Which solvable potential comes closest to the smeared Cornell potential for bottomonium?

In the continuum in three dimensions, H = −0.2∇² + V(r), in GeV and GeV⁻¹, for two quarks of mass 5, with V(r) = −0.6 erf(2r)/r + 0.18r. With n radial nodes, bound the levels (n = 0, ℓ = 1), (n = 1, ℓ = 0), (n = 0, ℓ = 2) and (n = 2, ℓ = 0) by pointwise comparison with solvable potentials. Errors, in brackets, are relative to the kinetic energy.

Bounds are rounded outwards (lower ones down, upper ones up). Errors and the gap come from the printed numbers.

Let U be V plus the centrifugal term. If U − W ≥ c everywhere, min–max puts each level above c plus W's level, and U − W ≤ c puts it below. Each c is proved in interval arithmetic, for rounded parameters. Only some of the forms tried are listed. On each side the last is the best, leaving aside any that barely improves on a simpler one. Errors are measured from the middle of the node count's interval.

For n = 0, ℓ = 1, U = −0.6 erf(2r)/r + 0.18r + 0.4/r², and a validated node count gives 0.28887 < E < 0.28888, with a kinetic energy near 0.347.
- The Coulomb form, W = 0.2[s(s − 1)/r² − b/r], has the level 0.2[−b²/(2n + 2s)²]. With s = 2 and b = 5.16: W = 0.4/r² − 1.032/r and U − W ≥ 0.5577, tightest at r ≈ 1.5. Adding 0.2[−(5.16/4)²] ≈ −0.3328 gives E ≥ 0.224 (19%).
- The Pöschl–Teller form, W = 0.2[α²s(s − 1)/sinh²(αr) − α²b(b + 1) sech²(αr)], has the level 0.2[−α²(b − s − 2n)²] if b > s + 2n. With α = 0.47, s = 1.6 and b = 4.08: W = 0.0424128/sinh²(0.47r) − 0.915692352 sech²(0.47r) and U − W ≥ 0.5425, tightest at r ≈ 0.91 and 2.2. Adding 0.2[−(0.47·2.48)²] ≈ −0.2717 gives E ≥ 0.270 (5.4%).
- From below, the search found no gain from moving s away from 2 in the Coulomb form.
- The oscillator form, W = 0.2[s(s − 1)/r² + b²r²], has the level 0.2[b(4n + 2s + 1)]. With s = 2 and b = 0.669: W = 0.4/r² + 0.0895122r² and U − W ≤ −0.2968, tightest at r ≈ 1.9. Adding 0.2[0.669·5] ≈ 0.6690 gives E ≤ 0.373 (24%).
- The trigonometric Rosen–Morse form, W = 0.2[s(s − 1)α²/sin²(αr) − bα cot(αr)], has the level 0.2[−b²/(2n + 2s)² + α²(n + s)²] inside a wall at π/α. With α = 0.49, s = 2.3 and b = 5.23: W = 0.1435798/sin²(0.49r) − 0.51254 cot(0.49r) and U − W ≤ 0.29651, tightest at r ≈ 1.2 and 2.4. Adding 0.2[1.127² − (5.23/4.6)²] ≈ −0.004508 gives E ≤ 0.2921 (0.93%).
- From above, the search found no gain from moving s away from 2 in the oscillator form.
The gap is 6.4%. This is how far the two best curves lie from U:
r | 0.66 | 1.1 | 1.7 | 2.5 | 3.4
probability inside r | 2% | 14% | 47% | 84% | 98%
Pöschl–Teller, below | 0.0478 | 0.0051 | 0.0076 | 0.0029 | 0.0584
trigonometric Rosen–Morse, above | 0.0047 | 0.0004 | 0.0013 | 0.0001 | 0.0202

For n = 1, ℓ = 0, U = −0.6 erf(2r)/r + 0.18r, and a validated node count gives 0.4351 < E < 0.4352, with a kinetic energy near 0.352.
- Coulomb, with s = 1 and b = 5.16: W = −1.032/r and U − W ≥ 0.5577, tightest at r ≈ 1.5. Adding 0.2[−(5.16/4)²] ≈ −0.3328 gives E ≥ 0.224 (60%).
- Pöschl–Teller, with α = 0.59, s = 0.9 and b = 4.19: W = −0.0062658/sinh²(0.59r) − 1.513963482 sech²(0.59r) and U − W ≥ 0.4954, tightest at r ≈ 0.36 and 2.6. Adding 0.2[−(0.59·1.29)²] ≈ −0.1159 gives E ≥ 0.379 (16%).
- Oscillator, with s = 1 and b = 0.501: W = 0.0502002r² and U − W ≤ −0.1019, tightest at r ≈ 2.6. Adding 0.2[0.501·7] ≈ 0.7014 gives E ≤ 0.600 (47%).
- Trigonometric Rosen–Morse, with α = 0.5, s = 1.57 and b = 5.06: W = 0.044745/sin²(0.5r) − 0.506 cot(0.5r) and U − W ≤ 0.3312, tightest at r ≈ 0.47 and 2.9. Adding 0.2[1.285² − (5.06/5.14)²] ≈ 0.1364 gives E ≤ 0.468 (9.3%).

For n = 0, ℓ = 2, U = −0.6 erf(2r)/r + 0.18r + 1.2/r², and a validated node count gives 0.54851 < E < 0.54852, with a kinetic energy near 0.359.
- Coulomb, with s = 3 and b = 7.82: W = 1.2/r² − 1.564/r and U − W ≥ 0.8331, tightest at r ≈ 2.3. Adding 0.2[−(7.82/6)²] ≈ −0.3397 gives E ≥ 0.493 (15%).
- Pöschl–Teller, with α = 0.26, s = 2.49 and b = 8.52: W = 0.050160552/sinh²(0.26r) − 1.096612608 sech²(0.26r) and U − W ≥ 1.03481, tightest at r ≈ 1.6 and 3.1. Adding 0.2[−(0.26·6.03)²] ≈ −0.49160 gives E ≥ 0.5432 (1.5%).
- Oscillator, with s = 3 and b = 0.498: W = 1.2/r² + 0.0496008r² and U − W ≤ −0.0977, tightest at r ≈ 2.7. Adding 0.2[0.498·7] ≈ 0.6972 gives E ≤ 0.600 (14%).
- Trigonometric Rosen–Morse, with α = 0.39, s = 3.43 and b = 7.11: W = 0.253547658/sin²(0.39r) − 0.55458 cot(0.39r) and U − W ≤ 0.40936, tightest at r ≈ 1.6 and 3.1. Adding 0.2[1.3377² − (7.11/6.86)²] ≈ 0.14305 gives E ≤ 0.5525 (1.1%).

For n = 2, ℓ = 0, U = −0.6 erf(2r)/r + 0.18r, and a validated node count gives 0.7770 < E < 0.7771, with a kinetic energy near 0.415.
- Coulomb, with s = 1 and b = 7.81: W = −1.562/r and U − W ≥ 0.8322, tightest at r ≈ 2.3. Adding 0.2[−(7.81/6)²] ≈ −0.3389 gives E ≥ 0.493 (68%).
- Pöschl–Teller, with α = 0.39, s = 0.83 and b = 7.14: W = −0.004292262/sinh²(0.39r) − 1.767998232 sech²(0.39r) and U − W ≥ 0.8566, tightest at r ≈ 0.39 and 3.9. Adding 0.2[−(0.39·2.31)²] ≈ −0.1623 gives E ≥ 0.694 (20%).
- Oscillator, with s = 1 and b = 0.379: W = 0.0287282r² and U − W ≤ 0.1114, tightest at r ≈ 3.8. Adding 0.2[0.379·11] ≈ 0.8338 gives E ≤ 0.946 (41%).
- Trigonometric Rosen–Morse, with α = 0.41, s = 1.71 and b = 6.08: W = 0.040818042/sin²(0.41r) − 0.49856 cot(0.41r) and U − W ≤ 0.4958, tightest at r ≈ 0.56 and 4.2. Adding 0.2[1.5211² − (6.08/7.42)²] ≈ 0.3285 gives E ≤ 0.825 (12%).

By these comparisons, the step from (n = 0, ℓ = 1) up to (n = 1, ℓ = 0) is between 0.08 and 0.20, which proves their order.